Three qubits on a chain with XY exchange, and one mode with rotating-wave coupling

With Pauli matrices X, Y, Z and an untruncated oscillator a, in units of a's quantum,
H = 0.25(Z₁ + Z₂ + Z₃) + 0.25(X₁X₂ + Y₁Y₂ + X₂X₃ + Y₂Y₃) + a†a + [(0.6(X₁ − X₃) − 0.6i(Y₁ − Y₃))a† + h.c.].
Bound the ground energy E from below, by sums of squares and by constraints on the ground state's moments.

Bounds are rounded outwards (lower ones down, upper ones up). Gaps and percentages come from the printed numbers.

H is real and commutes with Z₁Z₂Z₃(−1)^(a†a) and the relabelling (3 → 1, 1 → 3, a → −a). A Ritz state with up to 2 quanta gives E ≤ −2.200899, which is S ≈ 1.24 below the uncoupled level at −0.957. Dropping the square A†A with A = 0.6(X₁ − X₃) − 0.6i(Y₁ − Y₃) + a leaves −1.44 − 0.47(Z₁ + Z₃) + 0.25Z₂ + 0.25(X₁X₂ + Y₁Y₂ + X₂X₃ + Y₂Y₃) + 0.72(X₁X₃ + Y₁Y₃), so E ≥ −3.1300, a gap of 0.75 S.

Any other squares A†A may be dropped too, if what remains acts on the qubits alone. Letting A combine a, a† and qubit operators of the same symmetry gives −2.5236, closing 65% of that gap. Further terms in A, the best pair first, with the runners-up in brackets:
Z₂a and Z₂a†: −2.5110, 67% closed (in their place, the pair with Z₁Z₃a would reach about −2.5176 and that with Z₁Z₂Z₃a −2.5191).
Z₁Z₃a and Z₁Z₃a†: −2.5002, 68% closed (in their place, the pair with Z₁Z₂Z₃a would reach about −2.5002 and that with X₁X₃a −2.5017).
(Z₁Z₂a + Z₂Z₃a) and (Z₁Z₂a† + Z₂Z₃a†): −2.20104, 99.98% closed (in their place, the pair with (Z₁a + Z₃a) would reach about −2.20107 and that with X₁X₃a −2.49368).

Pruned and rounded, such a certificate is H = R + Σ Qᵢⱼvᵢ†vⱼ, with Q positive semidefinite and given by its lower triangle:
v = (X₁ − X₃, i(Y₁ − Y₃), X₁Z₃ − Z₁X₃, i(Y₁Z₃ − Z₁Y₃), a, a†),
Q = [0.375; −0.138, 0.375; −0.013, −0.061, 0.015; −0.061, −0.013, 0.01, 0.015; 0.463, −0.463, 0.043, −0.043, 0.841; 0.137, 0.137, −0.043, −0.043, 0, 0.159].
Expanding reproduces H's terms with oscillators, here up to adjoints and relabelling:
X₁a: 0.463 + 0.137 = 0.6
iY₁a: 0.463 + 0.137 = 0.6
a†a: 0.841 + 0.159 = 1
X₁Z₃a: 0.043 − 0.043 = 0
iY₁Z₃a: 0.043 − 0.043 = 0
What remains is R = −1.719 + 0.046(Z₁ + Z₃) + 0.25Z₂ + 0.25(X₁X₂ + Y₁Y₂ + X₂X₃ + Y₂Y₃) + 0.536(X₁X₃ + Y₁Y₃) − 0.488Z₁Z₃, whose lowest eigenvalue gives E ≥ −2.555. This short version closes 62% of the first gap.

Allowing every A that is linear in the oscillator is the same as minimizing ⟨H⟩ over moments of degree 2 with all ⟨A†A⟩ ≥ 0, and gives −2.200965. An eigenstate also has ⟨[H, O]⟩ = 0.
A ground state has ⟨O†[H, O]⟩ ≥ 0 as well, since O cannot lower its energy. One case limits the fourth moment:
O = a²: ⟨1.2(X₁a†²a − X₃a†²a) − 1.2i(Y₁a†²a − Y₃a†²a) + 2a†²a²⟩ ≤ 0.

With O running over the products whose commutator fits the degree, and ⟨Oᵢ†[H, Oⱼ]⟩ a positive matrix, these constraints leave the bound at −2.200965, a gap of 5.3e-5 S, both at degree 2 (59 moments, 90 ms) and at degree 4 (137 moments, 1 s). The solver was too inaccurate to tell whether they give more. The solver's residuals are bounded with the ground state's ‖aᵏψ‖ ≤ 2.4ᵏ, which follows from taking those powers for O. Maximizing ⟨H⟩ under all the constraints gives E ≤ −2.156 with no trial state.

With ⟨H⟩ held below the Ritz bound, the squares and commutators of degree 4, with the limits on fourth moments, enclose these moments of the equal mixture of ground states:
moment | optimum with squares of degree 2 (uncertified) | proved
⟨Z₁⟩ | 0.042 | [0.041, 0.043]
⟨Z₂⟩ | −0.955 | [−0.957, −0.954]
⟨X₁X₂⟩ | −0.110 | [−0.111, −0.109]
⟨Y₁Y₂⟩ | −0.110 | [−0.111, −0.109]
⟨X₁a⟩ | −0.589 | [−0.594, −0.585]
⟨iY₁a⟩ | −0.589 | [−0.594, −0.585]
⟨a²⟩ | within 1e-4 of 0 | [−0.005, 0.005]
⟨a†a⟩ | 0.954 | [0.93, 0.98]